How much charge puts NHe⁸⁺'s 3dδ level at −3.125?

An electron in ℝ³ has H = −½Δ − λ(7/r_A + 2/r_B) in atomic units, with A and B fixed 0.4 apart. 3dδ is the lowest level with axial angular momentum 2. We enclose the coupling λ at which its energy is −3.125.

Bounds are rounded outwards (lower ones down, upper ones up), and the denominator ⟨P·WP⟩ is rounded down. Gaps come from the printed bounds.

Put ξ = (r_A+r_B)/0.4, η = (r_B−r_A)/0.4 and ψ = (x+iy)²e^(−0.5ξ)P(ξ,η), with AB along z. Times 2r_Ar_B, the equation becomes LP = λWP, with W = 3.6ξ + 2η ≥ 1.6 and
LP = −(ξ²−1)(P_ξξ − P_ξ) − 6ξ(P_ξ − 0.5P) − (1−η²)(P_ηη − 0.25P) + 6ηP_η.
L is symmetric for the weight [(ξ²−1)(1−η²)]²e^(−ξ), under which ξ and η are independent, with ⟨ξ⟩ = 37/7, ⟨ξ²⟩ = 229/7, ⟨η²⟩ = 1/7, ⟨η⁴⟩ = 1/21, ⟨η⁶⟩ = 5/231 and ⟨η⁸⟩ = 5/429.

λ is the lowest eigenvalue of this problem, and Temple's bound needs a floor ρ under the second. The values of 1/λ are the eigenvalues of the attraction relative to −½Δ + 3.125. For one charge Z they are (2/5)Z times 1/3 (once), 1/4, 1/5, …, from hydrogen's levels at m = 2. By Weyl's inequality, the sum's second is at most A's second plus B's first. So 1/λ₂ ≤ (14/5)(1/4) + (4/5)(1/3), and ρ = 30/29 will do. Adding the two top ones already gives λ ≥ 5/6.

L acts as
L(1) = 0.25 + 3ξ − 0.25η²,
L(η) = 6.25η + 3ξη − 0.25η³,
L(η²) = −2 + 14.25η² + 3ξη² − 0.25η⁴,
so P = 17 + 5η + η² has LP = 2.25 + 51ξ + 31.25η + 15ξη + 10η² + 3ξη² − 1.25η³ − 0.25η⁴ and WP = 61.2ξ + 34η + 18ξη + 10η² + 3.6ξη² + 2η³.
Then ⟨P·LP⟩/⟨P·WP⟩ ≈ 4802.2718/5710.0707, the mean, is between 0.841017 and 0.841018, so λ ≤ 0.841018. The residual f = LP − 0.84WP is
2.25 − 0.408ξ + 2.69η − 0.12ξη + 1.6η² − 0.024ξη² − 2.93η³ − 0.25η⁴.
Averaged over η, f² is about 6.612 − 2.090ξ + 0.1713ξ², and its exact coefficients give ⟨f²⟩ ≤ 1.17. The variance is at most ⟨f²/W⟩/⟨P·WP⟩, and W ≥ 1.6 puts that under 1.17/(1.6×5710.0707) ≤ 0.000129. Temple's bound, mean − variance/(ρ − mean), is λ ≥ 0.841017 − 0.000129/(30/29 − 0.841018) ≥ 0.84035.

Goerisch's device recovers what W ≥ 1.6 wastes: for any polynomial w, ⟨f²/W⟩ ≤ 2⟨fw⟩ − ⟨Ww²⟩ + ⟨(f−Ww)²⟩/1.6. From 0.732 at w = 0, the best w of degrees (0,1) in ξ and η gives 0.651 (λ ≥ 0.840427), (1,2) gives 0.233 (λ ≥ 0.840806), (1,4) gives 0.204 (λ ≥ 0.840832), (2,6) gives 0.118 (λ ≥ 0.840910) and (4,8) gives 0.0861 (λ ≥ 0.840939).

At w = 0, dropping any term but the 17 from 17 + 5η + η² leaves [0.770, 0.845] without 5η and [0.8378, 0.8411] without η².

Lehmann's method maximizes Temple's bound over all P of given degrees in ξ and η, still with ρ = 30/29. The small w has the same degrees as P, and the large w, which the gap refers to, one more in ξ and two more in η. Each row raises whichever degree turns out to help more.
degrees | λ ≥ (small w) | λ ≥ (large w) | λ ≤ | gap/λ | time
(0,0) | 0.7730 | 0.8347 | 0.8446 | 1.2% | 1 ms
(0,1) | 0.83844 | 0.84059 | 0.84107 | 0.057% | 2 ms
(0,2) | 0.84047 | 0.84084 | 0.84102 | 0.021% | 3 ms
(1,2) | 0.840854 | 0.840938 | 0.840985 | 0.0056% | 7 ms
(2,2) | 0.840930 | 0.840965 | 0.840982 | 0.0020% | 20 ms
(3,2) | 0.8409507 | 0.8409735 | 0.8409812 | 0.00092% | 30 ms
(4,2) | 0.8409573 | 0.8409765 | 0.8409810 | 0.00054% | 40 ms
(4,3) | 0.8409764 | 0.8409785 | 0.8409807 | 0.00026% | 70 ms
(5,3) | 0.84097883 | 0.84097970 | 0.84098063 | 0.00011% | 0.1 s

By scaling, charges 7 and 2 at the distance 0.4λ have the energy (−3.125)/λ². By the virial theorem, distance times energy falls as they part, so NHe⁸⁺ at 0.4 has 3dδ below (−3.125)/0.840981 ≤ −3.715.